How small can No⁷⁺ be?

The nobelium ion No⁷⁺ has 95 electrons and a fixed nucleus, with H = Σᵢ(−½∇ᵢ² − 102/rᵢ) + W (continuum, nonrelativistic, atomic units), where W sums 1/rᵢⱼ over 4465 pairs. What do bounds on energies prove about ⟨Σrᵢ⟩, ⟨Σrᵢ²⟩ and ⟨Σ1/rᵢ²⟩ in an exact ground state, of energy E?

Bounds are rounded outwards (lower ones down, upper ones up), as are the two percentages that pin ⟨Σ1/rᵢ²⟩. The gap and percentages come from the printed numbers.

The Hartree–Fock determinant [Xe] 4f¹⁴ 5d¹⁰ 5f¹² 6s² 6p³ ⁶H° gives E ≤ −32776. So for an observable A and any number t, a lower bound L on H + tA gives, in the ground state, t⟨A⟩ ≥ L − E ≥ L + 32776. Smearing the 95 electrons to Gaussians of width s lowers their repulsion, and their difference from a screening charge (charges q shaped like exp(−r²/a²)) has a positive Coulomb energy. Dropping that square gives Onsager's inequality W ≥ Σᵢu(rᵢ) − D, with u(r) = maxₛ[Σq erf(r/√(a² + s²))/r − 1/(√(2π)s)] and D = ΣΣqq′/√(π(a² + a′²)). That leaves independent electrons, whose lowest levels we add up. At t = 0, (q, a) = (3.5, 0.02), (13.7, 0.071), (36, 0.21), (40.9, 0.65) gives D ≤ 12353.28 (the unrounded sum of self-energies near 244, 1055, 2462, 1027 and cross terms near 734, 674, 248, 2510, 967, 2432). At a few radii, with one term for each Gaussian and the smeared electron's self-energy last, adding the terms as rounded:

r | best s | u(r) | screened charge 102 − ru
0.01 | 0.011 | 163 + 214 + 193 + 71 − 36 = 605 | 96.0
0.03 | 0.016 | 105 + 201 + 192 + 71 − 25 = 544 | 85.7
0.1 | 0.034 | 35.0 + 127.1 + 177.8 + 70.4 − 11.7 = 398.6 | 62.1
0.3 | 0.081 | 11.7 + 45.7 + 112.9 + 65.8 − 4.9 = 231.2 | 32.6
1 | 0.28 | 3.50 + 13.70 + 36.00 + 39.03 − 1.42 = 90.81 | 11.2
3 | 1.2 | 1.17 + 4.56 + 11.99 + 13.61 − 0.33 = 31.00 | 9.0

Lower bounds on the filled levels of −½∇² − 102/r + u are 1s² −4612.74, 2s² −826.00, 2p⁶ −804.23, 3s² −219.97, 3p⁶ −208.60, 3d¹⁰ −186.78, 4s² −61.94, 4p⁶ −56.37, 4d¹⁰ −45.76, 4f¹⁴ −30.85, 5s² −16.77, 5p⁶ −14.42, 5d¹⁰ −10.16, 6s² −5.43, 5f¹⁴ −4.93, 6p −4.69, so E ≥ −20920.03 − 12353.28 ≥ −33274. That gap, 498 or 1.5% of the upper bound's size, gets divided by t, so t can't be small, while a large t distorts the atom.

The virial theorem puts the kinetic energy at T ≤ 33274. Hardy's inequality gives ⟨Σ1/rᵢ²⟩ ≤ 8T ≤ 266192. Filling oscillator shells, 2 × 1.5 + 6 × 2.5 + 12 × 3.5 + 20 × 4.5 + 30 × 5.5 + 25 × 6.5 = 477.5, gives ⟨Σrᵢ²⟩ ≥ 477.5²/2T ≥ 3.4. Filling hydrogenic ones gives ⟨Σ1/rᵢ⟩ ≤ 2√((2/2 + 8/8 + 18/18 + 32/32 + 35/50)T) ≤ 791, so ⟨Σrᵢ⟩ ≥ 95²/791 ≥ 11.4. Adding tA to the one-electron potential, and refitting the screening, gives, around the best t:

A | t | L | ⟨A⟩
Σ1/rᵢ² | −0.015 | −34170 | ≤ 92934
Σ1/rᵢ² | −0.03 | −35203 | ≤ 80900
Σ1/rᵢ² | −0.07 | −39093 | ≤ 90243
Σ1/rᵢ² | 0.03 | −31779 | ≥ 33233
Σ1/rᵢ² | 0.07 | −30200 | ≥ 36800
Σ1/rᵢ² | 0.15 | −27864 | ≥ 32746
Σrᵢ | 70 | −30911 | ≥ 26.6
Σrᵢ | 150 | −28610 | ≥ 27.7
Σrᵢ | 300 | −24744 | ≥ 26.7
Σrᵢ² | 70 | −32047 | ≥ 10.4
Σrᵢ² | 150 | −31050 | ≥ 11.5
Σrᵢ² | 300 | −29530 | ≥ 10.8

With the term 150r², (q, a) = (2.2, 0.016), (8.9, 0.051), (24.6, 0.14), (59, 0.36) gives D ≤ 15103.02 and, per electron, the lower bounds 1s² −4563.67, 2s² −778.46, 2p⁶ −756.37, 3s² −175.21, 3p⁶ −163.67, 3d¹⁰ −141.39, 4s² −16.33, 4p⁶ −10.80, 4d¹⁰ −0.34, 4f¹⁴ 14.00, 5s² 45.65, 5p⁶ 48.41, 5d¹⁰ 53.34, 5f¹⁴ 59.02, 5g³ 61.88, so H + tA ≥ −15946.60 − 15103.02 ≥ −31050. Hence ⟨Σrᵢ²⟩ ≥ (−31050 + 32776)/150 ≥ 11.5. Compared with t = 0, this filling has 3 more in 5g, with 2 fewer in 6s and 1 fewer in 6p.

With the term 150r, (q, a) = (2.3, 0.016), (8.6, 0.051), (27.5, 0.14), (56.8, 0.37) gives D ≤ 15388.24 and, per electron, the lower bounds 1s² −4551.43, 2s² −762.25, 2p⁶ −741.16, 3s² −151.72, 3p⁶ −140.79, 3d¹⁰ −119.93, 4s² 15.31, 4p⁶ 20.59, 4d¹⁰ 30.48, 4f¹⁴ 43.80, 5s² 80.19, 5p⁶ 82.84, 5d¹⁰ 87.56, 5f¹⁴ 93.17, 5g³ 97.10, so H + tA ≥ −13220.94 − 15388.24 ≥ −28610. Hence ⟨Σrᵢ⟩ ≥ (−28610 + 32776)/150 ≥ 27.7.

The term −0.03/r² lowers the effective l of s states to √(¼ − 0.06) − ½ = −0.064. Then (q, a) = (3.3, 0.018), (13.8, 0.068), (36.6, 0.21), (40.4, 0.65) gives D ≤ 12500.73 and, per electron, the lower bounds 1s² −5332.18, 2s² −901.03, 2p⁶ −822.93, 3s² −236.94, 3p⁶ −212.32, 3d¹⁰ −187.91, 4s² −66.41, 4p⁶ −57.09, 4d¹⁰ −45.75, 4f¹⁴ −30.57, 5s² −18.02, 5p⁶ −14.60, 5d¹⁰ −10.15, 6s² −5.69, 5f¹⁴ −4.89, 6p −4.74, so H + tA ≥ −22701.46 − 12500.73 ≥ −35203. Hence ⟨Σ1/rᵢ²⟩ ≤ (−35203 + 32776)/(−0.03) ≤ 80900.

For comparison, per electron in the determinant's (not canonical) orbitals:

subshell | ⟨1/r²⟩ | ⟨r⟩ | ⟨r²⟩
1s | 20618 | 0.0148 | 0.000293
2s | 2359 | 0.0617 | 0.00446
2p | 788 | 0.0520 | 0.00327
3s | 564 | 0.152 | 0.0264
3p | 189 | 0.144 | 0.0240
3d | 111 | 0.124 | 0.0180
4s | 160 | 0.319 | 0.114
4p | 53.7 | 0.317 | 0.113
4d | 30.6 | 0.309 | 0.110
4f | 19.5 | 0.290 | 0.0970
5s | 44.3 | 0.640 | 0.457
5p | 14.5 | 0.663 | 0.492
5d | 7.48 | 0.718 | 0.582
5f | 3.50 | 0.886 | 0.914
6s | 9.11 | 1.38 | 2.10
6p | 2.93 | 1.48 | 2.41
sum over all 95 | 55595 | 42.8 | 35.9

So ⟨Σ1/rᵢ²⟩, of which 1s supplies 74%, is pinned between 66% and 146% of the determinant's value. The bound on ⟨Σrᵢ⟩ reaches 65% (from T alone, 27%), and that on ⟨Σrᵢ²⟩, of which 5f supplies 31%, reaches 32% (from T alone, 9.5%). Neither gets an upper bound, since for t < 0 the energy is unbounded below.